An electron and a repulsive charge in a hard sphere with a transverse electric field and a trigonal field

In atomic units and without spin, H = ½p² + 1/r + 0.1x + 0.04(x³ − 3xy²) in the continuum ball r < 3, with ψ = 0 at its wall. Enclose E, the lowest level with even parity in y and even parity in z. Levels are counted within that sector.

Bounds are rounded outwards (lower ones and floors down, upper ones up). Gaps come from the printed numbers.

Split off U = 0.1x + 0.04(x³ − 3xy²), which is at least −0.3 − 1.08 = −1.38 in the ball. The rest separates, and local energies bound its first levels:
level | orbital (m) | at least | with U = −1.38
1 | 1s | 1.279 | −0.101
2 | 2p (1) | 1.720 | 0.340
3 | 3d (0) | 2.382 | 1.002
4 | 3d (2) | 2.382 | 1.002
5 | 2s | 3.173 | 1.793
6 | 4f (1) | 3.214 | 1.834
7 | 4f (3) | 3.214 | 1.834
8 | 3p (1) | 4.083 | 2.703

Try f = (3 − r)Y(0, 0), where Y(ℓ, m) are normalized spherical harmonics with Condon–Shortley signs, taken real and going as cos mφ.
  xY(0, 0) = r[−(√3/3)Y(1, 1)], and ⟨r⟩ = 3/2.
  (x³ − 3xy²)Y(0, 0) = r³[−(2√70/35)Y(3, 3)], and ⟨r³⟩ = 135/28.
With ⟨½p²⟩ = 5/9 and ⟨1/r⟩ = 5/6, E ≤ 5/9 + 5/6 ≤ 1.389, and the variance is 0.6883. Temple's bound E ≥ ⟨H⟩ − variance/(ρ − ⟨H⟩) needs a floor ρ under level 2 but above ⟨H⟩, and 0.340 is too low.

To raise it, replace U by sU − 1.38(1 − s), so that every level rises with s. A floor ρ for one level then stays valid at larger s. There, each negative root of (H − ρ)v = μ(H − ρ)²v in a basis gives a floor ρ + 1/μ for one of the levels below (Lehmann). With 308 polynomials, and each s chosen beforehand from their Ritz values:
s | floor used | new floors, from level 1 | seconds, given the matrices
0.55 | 2.703 for level 8 | 0.648, 1.083, 1.752, 1.770, 2.498, 2.585, 2.648 | 0.03
1 | 2.498 for level 5 | 1.243, 1.669, 2.352, 2.410 | 0.03
With ρ = 1.669 as the floor for level 2, the single function f gives E ≥ 1.3889 − 0.6883/0.2801 ≥ −1.1. Three orthogonal functions, each normalized, do better:
function | row of H | row of H² | coefficient
(3 − r)Y(0, 0) | 1.3889, −0.4410, −0.0926 | 2.6173, −3.4026, −0.2700 | 5
(3 − r)(r − 3/2)Y(0, 0) | −0.4410, 3.5000, −0.0612 | −3.4026, 18.7115, −0.2790 | 1
r(3 − r)Y(1, 1) | −0.0926, −0.0612, 1.7500 | −0.2700, −0.2790, 3.5031 | 1
That mixture has ⟨H⟩ ≈ 34.5141/27 ≈ 1.2783, ⟨H²⟩ ≈ 50.3631/27 ≈ 1.8653 and variance 0.231, so 0.68 ≤ E ≤ 1.28.

Lehmann's lower bound is Temple's for the best mixture. Here it and Ritz's upper bound use polynomials in r, x, y and z that vanish at the wall, and Δ ≈ 0.426 is the distance to level 2.
degree | functions | Lehmann from 1.669 | Ritz | gap/Δ | seconds, given the matrices
1 | 1 | −1.1 | 1.4 | 5.9 | 0.003
2 | 3 | 0.69 | 1.28 | 1.4 | 0.003
3 | 7 | 1.15 | 1.26 | 0.26 | 0.003
4 | 13 | 1.219 | 1.246 | 0.063 | 0.003
5 | 22 | 1.2397 | 1.2439 | 0.0099 | 0.003
7 | 50 | 1.24324 | 1.24360 | 8.5e-4 | 0.004
9 | 95 | 1.2435839 | 1.2435881 | 9.9e-6 | 0.007
11 | 161 | 1.243587856 | 1.243587926 | 1.6e-7 | 0.02
The first floor, 0.340, is below E itself.

The best function has ⟨x⟩ ≈ −0.500 (f has 0) and ⟨x³ − 3xy²⟩ ≈ −0.661 (f has 0), and its largest weights are 0.9356 on Y(0, 0), 0.0554 on Y(1, 1), 0.0058 on Y(3, 3), 0.0026 on Y(2, 2) and 3.9e-4 on Y(2, 0) (uncertified).

Scaling the applied fields:
factor | steps in s | level 2's floor before | after | lower | upper
0.1 | 1 | 1.582 | 1.719 | 1.27940 | 1.27941
0.3 | 1 | 1.306 | 1.715 | 1.27666 | 1.27667
0.7 | 2 | 0.754 | 1.694 | 1.26255 | 1.26256
1 | 2 | 0.340 | 1.669 | 1.24358 | 1.24359
1.3 | 3 | −0.074 | 1.640 | 1.21626 | 1.21627